Second-order bounds on the valence population of Si in MgSi⁺

MgSi⁺ has a bond of 2.72 Å, with z pointing from Mg to Si. Ĥ is the Coulomb Hamiltonian of 5 electrons (20 more are frozen) in 8 orbitals: 7σ² 8σ² 3π¹ of Hartree–Fock (ROHF) in cc-pVTZ, and the 5 virtual combinations closest to the ANO-RCC-MB space. Its rounded integrals define a finite-basis problem, not the continuum one. Energies are in Eh, with totals counted from E(ROHF) = −488.247 Eh. The spin-averaged Fock levels are 7σ −0.752 (84% on Si), 8σ −0.475 (51% on Si), 3π −0.297/−0.176, 9σ −0.195 (71% on Mg), 4π −0.097/−0.086 and 10σ 0.022 (64% on Mg). Percentages are uncertified weights of orbitals on atoms and, below, of vectors in excitations i → a of the ROHF determinant (only the largest are listed).

ψ is the lowest of 252 ²B₁ states (in C₂v), and A is the valence population of Si, the number of electrons in its atomic orbitals. Operators are projected on these states. Atomic orbitals are the valence ANO-RCC-MB functions, projected on the active orbitals and Löwdin-orthogonalized. Enclose ⟨A⟩ in ψ with a width quadratic in the error of the trial states φ: configuration interaction truncated by excitation rank. A sharp floor under the second level may be used. Bounds are rounded outwards. Widths are taken from the printed bounds; other table entries, intermediate steps and diagnostics use unrounded values.

As exceptions, shares of the width and ratios quoted in the text come from the printed numbers. The bound s on the sine of φ's angle to ψ is rounded up.

The one-electron matrix of A has the rounded eigenvalues 0 (×4), 1 (×4). Filling the unrounded ones from either end with 3 up spins and 2 down spins gives A₋ = 0 ≤ A ≤ A₊ = 5. The second ²B₁ level (89% 8σ → 9σ), rounded down, is β = 0.039. A verified Cholesky factorization of Ĥ − β plus a rank-one term proves that only ψ lies below it (this step needs the whole matrix, and is not timed below). Let E and a be the means in φ, r = (Ĥ − E)φ, σ = ‖r‖ and f = (A − a)φ. By Temple and Eckart, the sine of φ's angle to ψ is at most s = σ/√(σ² + (β − E)²).

For x ⊥ φ, subtracting [Ĥ, |x⟩⟨φ| − |φ⟩⟨x|] from A leaves ⟨A⟩ unchanged since ψ is an eigenstate (the hypervirial theorem). In φ, the mean becomes a′ = a − 2⟨r, x⟩ and the spread ρ = ‖f − Kx‖, where K is Ĥ − E projected off φ. Splitting ψ along and across φ then puts ⟨A⟩ between a′ ∓ 2sρ + s²(A∓ − a′ ∓ 2σ‖x‖), and solving Kx ≈ f removes the term linear in s.

CISDTQ has E = −0.0436 and σ = 0.002879, so s = 0.002879/√(0.002879² + 0.0826²) ≈ 0.0349. It has a = 3.58656, ‖f‖ = 0.6591 and ⟨r, f⟩ = −8.04×10⁻⁶. On f, K has mean 0.37222 and root mean square 0.41800, so the best multiple is x = (0.37222/0.41800²) f = 2.13 f, with ρ = 0.6591×√(1 − (0.37222/0.41800)²) ≈ 0.300. With x minimizing ρ among m vectors f, Kf, …:
m | ms | ρ | ‖x‖ | a′ | 2sρ | lower | upper
0 | – | 0.659 | 0 | 3.58656 | 0.0459 | 3.536 | 3.635
1 | 0.8 | 0.300 | 1.40 | 3.58659 | 0.0209 | 3.561 | 3.610
2 | 2 | 0.162 | 2.04 | 3.58650 | 0.0113 | 3.570 | 3.600
4 | 4 | 0.0694 | 2.43 | 3.58659 | 0.00483 | 3.577 | 3.594
8 | 6 | 0.0125 | 2.58 | 3.58657 | 0.000869 | 3.5813 | 3.5892
16 | 8 | 0.000507 | 2.59 | 3.58657 | 3.53×10⁻⁵ | 3.5821 | 3.5884
32 | 12 | 3.27×10⁻⁷ | 2.59 | 3.58657 | 2.28×10⁻⁸ | 3.5822 | 3.5883

At m = 16 the bounds are 3.58657 − 3.53×10⁻⁵ − 0.00121×(3.587 + 0.015) and 3.58657 + 3.53×10⁻⁵ + 0.00121×(1.413 + 0.015). The two terms in ρ are then 1.1% of the width, against 93% at m = 0. The last x is 62% 8σ → 9σ, 11% 8σ → 10σ and 9.1% 3π → 4π, and its largest contributions to a′ − a are 6.5×10⁻⁵ (7σ² 8σ² → 3π 9σ² 4π), −3.4×10⁻⁵ (7σ² 8σ² → 9σ 4π² 10σ) and −3.3×10⁻⁵ (7σ² 8σ² → 3π 9σ 4π 10σ).

Diagonalization gives 3.5866, from which these errors are counted. Each row uses the first m within 15% of its best width, and the last column divides its width by 0.0556, the distance from ROHF's 3.6422 to the uncertified true 3.5866 (A₋ or A₊ marks a bound no better than that):
φ | dimension | σ | s | error of a | of the last a′ | width at m = 0 | m used | lower | upper | relative width
ROHF | 1 | 0.150 | 0.968 | 0.056 | −0.041 | 5.0 | 0 | A₋ | A₊ | 90
CIS | 10 | 0.148 | 0.965 | 0.054 | −0.033 | 5.0 | 0 | A₋ | A₊ | 90
CISD | 60 | 0.0436 | 0.476 | −0.0018 | 0.00042 | 2.5 | 4 | 2.6 | 4.1 | 27
CISDT | 154 | 0.0352 | 0.397 | 0.0016 | −9.7×10⁻⁶ | 2.0 | 8 | 2.98 | 3.85 | 16
CISDTQ | 233 | 0.00288 | 0.0349 | −2.7×10⁻⁶ | 4.4×10⁻⁶ | 0.099 | 16 | 3.5821 | 3.5884 | 0.11

For ROHF and CIS the commutator gains less than 15%. From CIS to CISDTQ, s falls 28-fold, the plain width 51-fold and the corrected one 790-fold. The ROHF value, 3.64221, is first excluded by CISDTQ, and that proves that correlation in this space lowers ⟨A⟩ by 0.0539 to 0.0601. The net charge on Si, 4 − ⟨A⟩, lies in [0.4117, 0.4178]. Of the uncertified shift, −0.0556, changes of occupation (chiefly 7σ −0.043, 8σ −0.161, 3π +0.028, 9σ +0.127 and 4π +0.033) supply −0.0518. The other −0.0038 is off-diagonal, A_pq times the density matrix, with its largest terms from 8σ–9σ (2×0.364×(−0.0750) ≈ −0.055), 8σ–10σ (2×0.265×0.0609 ≈ 0.032) and 9σ–10σ (2×0.271×0.0255 ≈ 0.014).

Changing Mg–Si from 2.72 Å, with new orbitals, CISDTQ gives:
Mg–Si | ROHF | range | s | m | ρ | a′ | lower | upper
2.40 Å | 3.725 | [0, 5] | 0.042 | 16 | 0.0010 | 3.6308 | 3.6243 | 3.6334
3.20 Å | 3.51 | [0, 5] | 0.027 | 16 | 0.0021 | 3.5304 | 3.5277 | 3.5316
3.70 Å | 3.389 | [0, 5] | 0.024 | 16 | 0.0036 | 3.4705 | 3.4684 | 3.4716
4.40 Å | 3.262 | [0, 5] | 0.018 | 32 | 1.3×10⁻⁶ | 3.3576 | 3.3566 | 3.3582

So ⟨A⟩ falls at each step from 2.40 Å to 4.40 Å.